An electron in a nanocrystal of cubic symmetry with 30 facets

In nm, the crystal is cut out by x ≤ 2 and 2x + y ≤ 5, with their images under every permutation and sign change of x, y and z. Bound the lowest eigenvalue λ of the continuum −∇² with hard walls, and the confinement energy 38.1λ/m meV for an effective mass of m = 0.067 electron masses.

Bounds are rounded outwards (lower ones down, upper ones up). Gaps, percentages and energies in meV come from the printed bounds.

facet | copies | corners | area | distance from (0, 0, 0) | copies×area/distance
x = 2 | 6 | (2, −1, −1), (2, 1, −1), (2, 1, 1), (2, −1, 1) | 4 | 2 | 12
2x + y = 5 | 24 | (2, 1, −1), (5/3, 5/3, −5/3), (5/3, 5/3, 5/3), (2, 1, 1) | 8√5/9 | √5 | 64/3

The volume is 16 + 320/9 = 464/9, and a ball of that volume has a lower level (Faber–Krahn), so λ ≥ 1.851. A trial state that is constant on scaled copies of the surface gives λ ≤ π²Σ(area/distance)/(3×volume) ≈ π²×33.333/(3×51.556), at most 2.128.

The section at height z or −z has the area S = 44/3 for 0 ≤ z ≤ 1, 50/3 − 2z² for 1 ≤ z ≤ 5/3 and 100 − 80z + 16z² for 5/3 ≤ z ≤ 2. By Faber–Krahn in the plane it costs at least V = (2.4048255…)²π/S, so the lowest level of −f″ + Vf is a lower bound. With each slab's least V, integrate −f″ + Vf = 1.86f downwards from f(2) = 0:

down to z | largest S | V ≥ | −f′/f
1.9 | 5.760 | 3.15 | 10.0
1.8 | 7.840 | 2.31 | 5.04
1.7 | 10.24 | 1.77 | 3.34
1.6 | 11.55 | 1.57 | 2.48
1.5 | 12.17 | 1.49 | 1.96
1.4 | 12.75 | 1.42 | 1.60
1.3 | 13.29 | 1.36 | 1.34
1.2 | 13.79 | 1.31 | 1.13
1.1 | 14.25 | 1.27 | 0.962
1 | 14.67 | 1.23 | 0.820
0.9 | 14.67 | 1.23 | 0.699
0.8 | 14.67 | 1.23 | 0.595
0.7 | 14.67 | 1.23 | 0.501
0.6 | 14.67 | 1.23 | 0.417
0.5 | 14.67 | 1.23 | 0.340
0.4 | 14.67 | 1.23 | 0.268
0.3 | 14.67 | 1.23 | 0.199
0.2 | 14.67 | 1.23 | 0.133
0.1 | 14.67 | 1.23 | 0.069
0 | 14.67 | 1.23 | 0.0063

With no node and f still growing at the middle, λ ≥ 1.86. Among states even under x → −x, y → −y and z → −z, Liu's Crouzeix–Raviart bound (10734 faces) puts the first two levels above 1.85 and 5.95. Given the second, Lehmann–Goerisch turns each Ritz upper bound into a lower one, here with polynomials on 144 tetrahedra:

degree | functions | lower | upper | gap/upper | time
2 | 196 | 1.943 | 1.961 | 0.92% | 40 ms
3 | 654 | 1.9487 | 1.9506 | 0.097% | 0.1 s
4 | 1544 | 1.94926 | 1.94978 | 0.027% | 0.3 s
6 | 5196 | 1.949443 | 1.949528 | 0.0044% | 1.7 s

With 1.949443 ≤ λ ≤ 1.949528, the energy is 1108.56 to 1108.62 meV, of which Faber–Krahn proves 95% and the slices 95%. The lowest level that is odd under x → −x lies in [3.9457, 3.9475], by the same method, so it is 1135.1 to 1136.3 meV higher.